Consistent marginals for the spin-2 XY chain with a field along x

Each site n ∈ ℤ has a spin Sₙ of length 2 (ħ = 1), and

H = Σₙ [−SˣₙSˣₙ₊₁ − 0.5 SʸₙSʸₙ₊₁ − 4 Sˣₙ].

Bound the ground-state energy per site, e, by requiring a cluster's density matrix to look translation invariant.

Gaps and percentages come from the printed, rounded numbers.

On S₁S₂S₃, sharing each term equally among its copies gives

K = −(1/2) (Sˣ₁Sˣ₂ + Sˣ₂Sˣ₃) − (1/4) (Sʸ₁Sʸ₂ + Sʸ₂Sʸ₃) − (4/3) (Sˣ₁ + Sˣ₂ + Sˣ₃),

whose translates add up to H. The lowest of the 125 levels of K is −12.02461. So e ≥ −12.02461 (bounds are verified and rounded outwards). Averaged over translations, the true state has the same reduced density matrix (marginal) on S₁S₂ and S₂S₃, and minimizing ⟨K⟩ under that condition raises the bound to −12.01802. To see what matters, each row below requires one more operator to have the same mean on all its copies in the cluster. Each was picked for its gain and simplicity, from up to 13 tried at that step.

operator | copies' means in the previous optimal density matrix | e ≥ | part of the full gain so far
(Sˣₙ)² | 3.993, 3.985, 3.993 | −12.01808 | 99%

The multipliers of these conditions add terms that cancel between translates. Rounded, they give the certificate

K′ = −0.5 Sˣ₁Sˣ₂ − 0.5 Sˣ₂Sˣ₃ − 0.25 Sʸ₁Sʸ₂ − 0.25 Sʸ₂Sʸ₃ − 1.5 Sˣ₁ − Sˣ₂ − 1.5 Sˣ₃ + 0.75 (Sˣ₁)² − 1.5 (Sˣ₂)² + 0.75 (Sˣ₃)².

The lowest of the 125 levels of K′ is −12.0180704. So e ≥ −12.01808. The full −12.01802 uses all the conditions, in a separate certificate.

Matrix-product states of bond dimension χ give e ≤ −12.0168 (χ = 2 to 32). The best product state found has −12.0000, so the correlation energy is about 0.0168. The table's three lower bounds impose no condition, equal means for the terms of H, and equal marginals. The gap from the third to −12.0168 is given relative to the correlation energy.

cluster | states | no condition | terms of H | marginals | gap | time
S₁S₂ | 25 | −12.037 | −12.037 | −12.037 | 120% | 0.02 s
S₁S₂S₃ | 125 | −12.02461 | −12.0184 | −12.01802 | 7.3% | 0.2 s

Hence −12.01802 ≤ e ≤ −12.0168. The lower bound comes from the marginals on S₁S₂S₃, by a separate certificate that is not printed. On S₁S₂S₃, operators outside H close 24% of the gap left at −12.0184.

uncertified mean | optimum on 3 spins | trial state
SˣₙSˣₙ₊₁ | 3.991 | 3.992
SʸₙSʸₙ₊₁ | 0.075 | 0.068
Sˣₙ | 1.997 | 1.998
(Sˣₙ)² | 3.992 | 3.993

The optimum has entropy under 0.01 bits on S₁S₂S₃ but 0.03 on S₁S₂, a drop that no translation-invariant state can have.

With coefficient g on O = Sˣₙ, equal marginals within S₁S₂S₃ and freshly optimized trial states with χ ≤ 16 give:

g | e ≥ | e ≤ | product state | gap | ⟨O⟩ at the optimum | in the trial state
−1 | −6.0322 | −6.0287 | −6.0000 | 12% | 1.991 | 1.993
−2 | −8.0255 | −8.0232 | −8.0000 | 9.9% | 1.995 | 1.996
−4 | −12.01802 | −12.0168 | −12.0000 | 7.3% | 1.997 | 1.998
−6 | −16.01397 | −16.01325 | −16.00000 | 5.4% | 1.998 | 1.999
−8 | −20.01141 | −20.01092 | −20.00000 | 4.5% | 1.999 | 1.999